Rydberg blockade on an 11-site fragment of the body-centred cubic lattice, at detuning Δ = 4

Among 11 atoms, the blockaded pairs are 1–2, 1–3, 2–4, 2–6, 2–7, 3–5, 3–6, 3–8, 4–9, 5–9, 6–9, 6–10, 7–10, 8–10, 9–11, 10–11. No such pair may be doubly excited. In units of half the Rabi frequency, H = −Σ σˣᵢ − Δk on the allowed configurations, where k counts excited atoms and Δ = 4. Bound the lowest energy E₀.

Bounds, including those on Hψ/ψ, ⟨k⟩ and the cliques' levels, are rounded outwards (lower ones down, upper ones up) unless marked ≈. Widths come from the printed bounds.

Keeping the blockade only inside the cliques {1}, {2,4}, {3,6}, {5,9}, {7,10}, {8}, {11} enlarges the space, which can only lower the energy. Each clique is then a superatom whose drive grows as √size, with lowest level −(4 + √(16 + 4×2))/2 > −4.45 and −(4 + √(16 + 4×1))/2 > −4.237, so E₀ ≥ −4×4.45 − 3×4.237 = −30.511.

Off-diagonal elements are ≤ 0, so E₀ ≥ min Hψ/ψ for any ψ > 0 (Barta). The N(k) configurations with k excitations leave at most F(k) atoms free to be excited. Take ψ = 2.77ᵏ. Then Hψ/ψ (last column) is lowest for an excited set that leaves the most free:
k | N | such a set | its free atoms | F | −k/2.77 − 4k − 2.77F ≥
0 | 1 | {} | {1…11} | 11 | −30.47
1 | 11 | {1} | {4…11} | 8 | −26.53
2 | 39 | {1,4} | {5,6,7,8,10,11} | 6 | −25.35
3 | 57 | {1,4,5} | {6,7,8,10,11} | 5 | −26.94
4 | 40 | {1,4,5,6} | {7,8,11} | 3 | −25.76
5 | 21 | {1,4,5,6,7} | {8,11} | 2 | −27.35
6 | 7 | {1,4…8} | {11} | 1 | −28.94
7 | 1 | {1,4…8,11} | {} | 0 | −30.53
So this ψ gives E₀ ≥ −30.53. From above, ψ = 4.3ᵏ weights the rows by N×18.49ᵏ, mostly k = 5 (4.2%), k = 6 (26.2%) and k = 7 (69.1%). The unrounded weights give ⟨k⟩ ≥ 6.6388, so E₀ ≤ −(4 + 2/4.3)⟨k⟩ ≤ −29.64.

Now let ψ be any function of k. Barta gives E₀ ≥ −29.66 if every ratio r(k) = ψ(k+1)/ψ(k) has F(k)r(k) ≤ 29.66 − 4k − k/r(k−1). Rounding each down:
  r(0) = 29.66/11 → 2.696
  r(1) = (29.66 − 4 − 1/2.696)/8 → 3.161
  r(2) = (29.66 − 8 − 2/3.161)/6 → 3.504
  r(3) = (29.66 − 12 − 3/3.504)/5 → 3.36
  r(4) = (29.66 − 16 − 4/3.36)/3 → 4.156
  r(5) = (29.66 − 20 − 5/4.156)/2 → 4.228
  r(6) = (29.66 − 24 − 6/4.228)/1 → 4.24
and finally 29.66 − 28 − 7/4.24 ≈ 0.0091 ≥ 0. This is a tridiagonal eigenproblem with squared off-diagonals (k+1)F(k) = 11, 16, 18, 20, 15, 12, 7. Rayleigh's upper bound replaces F(k) by its mean (k+1)N(k+1)/N(k), giving 11, 2²×39/11 ≈ 14.2, 3²×57/39 ≈ 13.2, 4²×40/57 ≈ 11.2, 5²×21/40 ≈ 13.1, 6²×7/21 ≈ 12.0, 7²×1/7 ≈ 7.00.

Or each excited atom brings its own factor:
atoms | neighbours | factor | true occupation ≈
1, 4, 5, 7, 8, 11 | 1: {2,3} | 4.08 | 0.95
2, 3, 9, 10 | 2: {1,4,6,7} | 0.29 | <0.0001
6 | 6: {2,3,9,10} | 4.08 | 0.95
Of the 177 configurations, none is worse than the first of these three:
  {2,3,9,10} excited, none free: −16 − 4/0.29 ≥ −29.794
  none excited, all free: −7×4.08 − 4×0.29 ≥ −29.720
  {1,4…8,11} excited, none free: −28 − 7/4.08 ≥ −29.716
So E₀ ≥ −29.794, against −30.53 with one factor.

Barta's and Rayleigh's bounds, each optimized separately, with parameters counted after symmetry and widths relative to the 1.652478 that driving provably gains below −28:
  ψ(k), from the two tridiagonal eigenvalues (7 parameters): [−29.6536, −29.6450], 0.52%
  a factor per excited atom (3 parameters): [−29.7163, −29.6524], 3.9%
  × a function of k (9 parameters): [−29.652550, −29.652478], 0.0044%
  × a factor per free atom (12 parameters): [−29.652483, −29.652478], <0.001%
  × second-neighbour pair factors (14 parameters): [−29.652483, −29.652478], <0.001%
  eigenvector (all 177 configurations): [−29.652479, −29.652478]

With 14 parameters, the ψ found by minimizing ⟨H⟩ has min Hψ/ψ ≈ −67.85, while Barta's best ψ has ⟨H⟩ ≈ −29.652478.

Eigenvectors also give E₀ ≥ −28.0001 at Δ = 3.75 and −31.3148 at 4.25. By concavity in Δ, the ground state's ⟨k⟩ lies between 4(29.652478 − 28.0001) = 6.609512 and 4(31.3148 − 29.652478) = 6.649288. So a measurement finds the one maximum independent set with probability ≥ ⟨k⟩ − 6 ≥ 0.609512 (numerically 0.68).